A sum of squares for eight Majorana fermions with five couplings

The γᵢ are Hermitian, with γᵢγⱼ + γⱼγᵢ = 2δᵢⱼ, and act on 16 states, of both fermion parities. A string is a Hermitian product such as iγ₁γ₂, and squares to 1. Enclose the lowest eigenvalue E₀ of
  (a) H = −iγ₁γ₆ + iγ₇γ₈ + γ₁γ₃γ₆γ₇ − γ₂γ₃γ₄γ₆ − γ₂γ₄γ₅γ₆
  (b) H = 3iγ₁γ₆ − iγ₇γ₈ + 2γ₁γ₃γ₆γ₇ − γ₂γ₃γ₄γ₆ + 3γ₂γ₄γ₅γ₆
  (c) H = −3iγ₁γ₆ − 2iγ₇γ₈ − 2γ₁γ₃γ₆γ₇ − 3γ₂γ₃γ₄γ₆ − 3γ₂γ₄γ₅γ₆

Bounds are rounded outwards (lower ones down, upper ones up). Unless stated otherwise, percentages come from the rounded numbers as printed.

(a) Giving each term its own lowest eigenvalue, E₀ ≥ −5. The aim is to write the energy as a constant plus squares A†A, whose means cannot be negative. Take
  A₁ = 3 − 6γ₂γ₄γ₅γ₆ + 4γ₃γ₅ + 4iγ₁γ₂γ₄γ₅ − iγ₁γ₃γ₆γ₈
    A₁†A₁ = 78 − 36γ₂γ₄γ₅γ₆ − 48γ₂γ₃γ₄γ₆ − 48iγ₁γ₆ − 12iγ₁γ₂γ₃γ₄γ₅γ₈
  A₂ = 4 + 3iγ₇γ₈ + 3γ₁γ₃γ₆γ₇ − γ₁γ₂γ₃γ₄γ₅γ₇
    A₂†A₂ = 35 + 24iγ₇γ₈ + 24γ₁γ₃γ₆γ₇ + 6iγ₁γ₂γ₃γ₄γ₅γ₈ − 6γ₂γ₄γ₅γ₆
Let W = A₁†A₁ + 2A₂†A₂, and compare it with the energy term by term:
operator | coefficient in W | in 48H
iγ₁γ₆ | −48 | −48
iγ₇γ₈ | 2·24 = 48 | 48
γ₁γ₃γ₆γ₇ | 2·24 = 48 | 48
γ₂γ₃γ₄γ₆ | −48 | −48
γ₂γ₄γ₅γ₆ | −36 + 2·(−6) = −48 | −48
iγ₁γ₂γ₃γ₄γ₅γ₈ | −12 + 2·6 = 0 | 0
1 | 78 + 2·35 = 148 | 0
So 48H = W − 148. As ⟨W⟩ ≥ 0, E₀ ≥ −37/12 ≥ −3.0834.

For an upper bound, start from the uniform mixture with iγ₁γ₆ = 1, iγ₇γ₈ = −1. With c = cos θ and s = sin θ, U = exp(iθG/2) has U†PU = cP + i·sPG if P anticommutes with G. Apply U in turn for
  G = γ₁γ₃γ₆γ₈, c₁ = 21/29, s₁ = 20/29
  G = γ₁γ₂γ₃γ₄, c₂ = 21/29, s₂ = 20/29
  G = γ₁γ₂γ₄γ₅, c₃ = 15/17, s₃ = 8/17
Only products of the fixed strings have nonzero means in the starting state, so ⟨iγ₁γ₆⟩ = c₂c₃ = 315/493, ⟨iγ₇γ₈⟩ = −c₁ = −21/29, ⟨γ₁γ₃γ₆γ₇⟩ = −s₁c₃ = −300/493, ⟨γ₂γ₃γ₄γ₆⟩ = s₂ = 20/29, ⟨γ₂γ₄γ₅γ₆⟩ = c₂s₃ = 168/493. This gives ⟨H⟩ = −315/493 − 21/29 − 300/493 − 20/29 − 168/493 = −1480/493 ≤ −3.0020.

Hence −3.0834 ≤ E₀ ≤ −3.0020, a gap of 2.7% of the trial energy's depth below the spectrum's mean (at 0). Numerically (uncertified) E₀ ≈ −3.0777, so the upper bound has 93% of the slack. Of the unrounded lower bound's slack in the ground state, in shares rounded to add up, the squares in turn hold 87%, 13%.

(b) Term by term, E₀ ≥ −10. Take
  A₁ = 7 + 12γ₂γ₄γ₅γ₆ − 3γ₃γ₅ + 9iγ₁γ₂γ₄γ₅ + iγ₁γ₃γ₆γ₈
    A₁†A₁ = 284 + 168γ₂γ₄γ₅γ₆ − 72γ₂γ₃γ₄γ₆ + 216iγ₁γ₆ − 24iγ₁γ₂γ₃γ₄γ₅γ₈
  A₂ = 6 − 3iγ₇γ₈ + 6γ₁γ₃γ₆γ₇ + 2γ₁γ₂γ₃γ₄γ₅γ₇
    A₂†A₂ = 85 − 36iγ₇γ₈ + 72γ₁γ₃γ₆γ₇ + 12iγ₁γ₂γ₃γ₄γ₅γ₈ + 24γ₂γ₄γ₅γ₆
Let W = A₁†A₁ + 2A₂†A₂:
operator | in W | in 72H
iγ₁γ₆ | 216 | 216
iγ₇γ₈ | 2·(−36) = −72 | −72
γ₁γ₃γ₆γ₇ | 2·72 = 144 | 144
γ₂γ₃γ₄γ₆ | −72 | −72
γ₂γ₄γ₅γ₆ | 168 + 2·24 = 216 | 216
iγ₁γ₂γ₃γ₄γ₅γ₈ | −24 + 2·12 = 0 | 0
1 | 284 + 2·85 = 454 | 0
So 72H = W − 454. Thus E₀ ≥ −227/36 ≥ −6.3056.

For an upper bound, start from the uniform mixture with iγ₁γ₆ = −1, iγ₃γ₇ = 1. Apply U in turn for
  G = γ₁γ₂γ₄γ₅, c₁ = 15/17, s₁ = 8/17
  G = γ₁γ₂γ₃γ₄, c₂ = 24/25, s₂ = −7/25
  G = γ₁γ₃γ₆γ₈, c₃ = 24/25, s₃ = 7/25
Then ⟨iγ₁γ₆⟩ = −c₁c₂ = −72/85, ⟨iγ₇γ₈⟩ = c₁s₃ = 21/85, ⟨γ₁γ₃γ₆γ₇⟩ = −c₁c₃ = −72/85, ⟨γ₂γ₃γ₄γ₆⟩ = −c₁s₂ = 21/85, ⟨γ₂γ₄γ₅γ₆⟩ = −s₁c₃ = −192/425. This gives ⟨H⟩ = 3·(−72/85) − 21/85 + 2·(−72/85) − 21/85 + 3·(−192/425) = −2586/425 ≤ −6.0847.

Hence −6.3056 ≤ E₀ ≤ −6.0847, a gap of 3.6% of the trial energy's depth below the spectrum's mean (at 0). Numerically E₀ ≈ −6.2739, so the upper bound has 86% of the slack. The squares hold 33%, 67%.

(c) Term by term, E₀ ≥ −13. Take
  A₁ = 4 − γ₁γ₃γ₆γ₇ − 6γ₂γ₄γ₅γ₆ + 4γ₃γ₅ + 4iγ₁γ₂γ₄γ₅
    A₁†A₁ = 85 − 8γ₁γ₃γ₆γ₇ − 48γ₂γ₄γ₅γ₆ − 8γ₁γ₅γ₆γ₇ − 8iγ₂γ₃γ₄γ₅γ₆γ₇ − 48γ₂γ₃γ₄γ₆ − 48iγ₁γ₆
  A₂ = 3 − 5γ₁γ₃γ₆γ₇ − γ₃γ₅ − iγ₁γ₂γ₄γ₅ + 4iγ₁γ₃γ₆γ₈
    A₂†A₂ = 52 − 30γ₁γ₃γ₆γ₇ + 10γ₁γ₅γ₆γ₇ + 10iγ₂γ₃γ₄γ₅γ₆γ₇ − 40iγ₇γ₈
Let W = 5A₁†A₁ + 4A₂†A₂:
operator | in W | in 80H
iγ₁γ₆ | 5·(−48) = −240 | −240
iγ₇γ₈ | 4·(−40) = −160 | −160
γ₁γ₃γ₆γ₇ | 5·(−8) + 4·(−30) = −160 | −160
γ₂γ₃γ₄γ₆ | 5·(−48) = −240 | −240
γ₂γ₄γ₅γ₆ | 5·(−48) = −240 | −240
γ₁γ₅γ₆γ₇ | 5·(−8) + 4·10 = 0 | 0
iγ₂γ₃γ₄γ₅γ₆γ₇ | 5·(−8) + 4·10 = 0 | 0
1 | 5·85 + 4·52 = 633 | 0
So 80H = W − 633. Thus E₀ ≥ −7.9125.

For an upper bound, start from the uniform mixture with iγ₁γ₆ = iγ₇γ₈ = 1. Apply U in turn for
  G = γ₁γ₂γ₃γ₄, c₁ = 21/29, s₁ = 20/29
  G = γ₁γ₂γ₄γ₅, c₂ = 21/29, s₂ = 20/29
  G = γ₁γ₃γ₆γ₈, c₃ = 15/17, s₃ = 8/17
Then ⟨iγ₁γ₆⟩ = c₁c₂ = 441/841, ⟨iγ₇γ₈⟩ = c₃ = 15/17, ⟨γ₁γ₃γ₆γ₇⟩ = s₃ = 8/17, ⟨γ₂γ₃γ₄γ₆⟩ = s₁ = 20/29, ⟨γ₂γ₄γ₅γ₆⟩ = c₁s₂c₃ = 6300/14297. This gives ⟨H⟩ = −3·(441/841) − 2·(15/17) − 2·(8/17) − 3·(20/29) − 3·(6300/14297) ≤ −7.6699.

Hence −7.9125 ≤ E₀ ≤ −7.6699, a gap of 3.2% of the trial energy's depth below the spectrum's mean (at 0). Numerically E₀ ≈ −7.8634, so the upper bound has 80% of the slack. The squares hold 93%, 7%.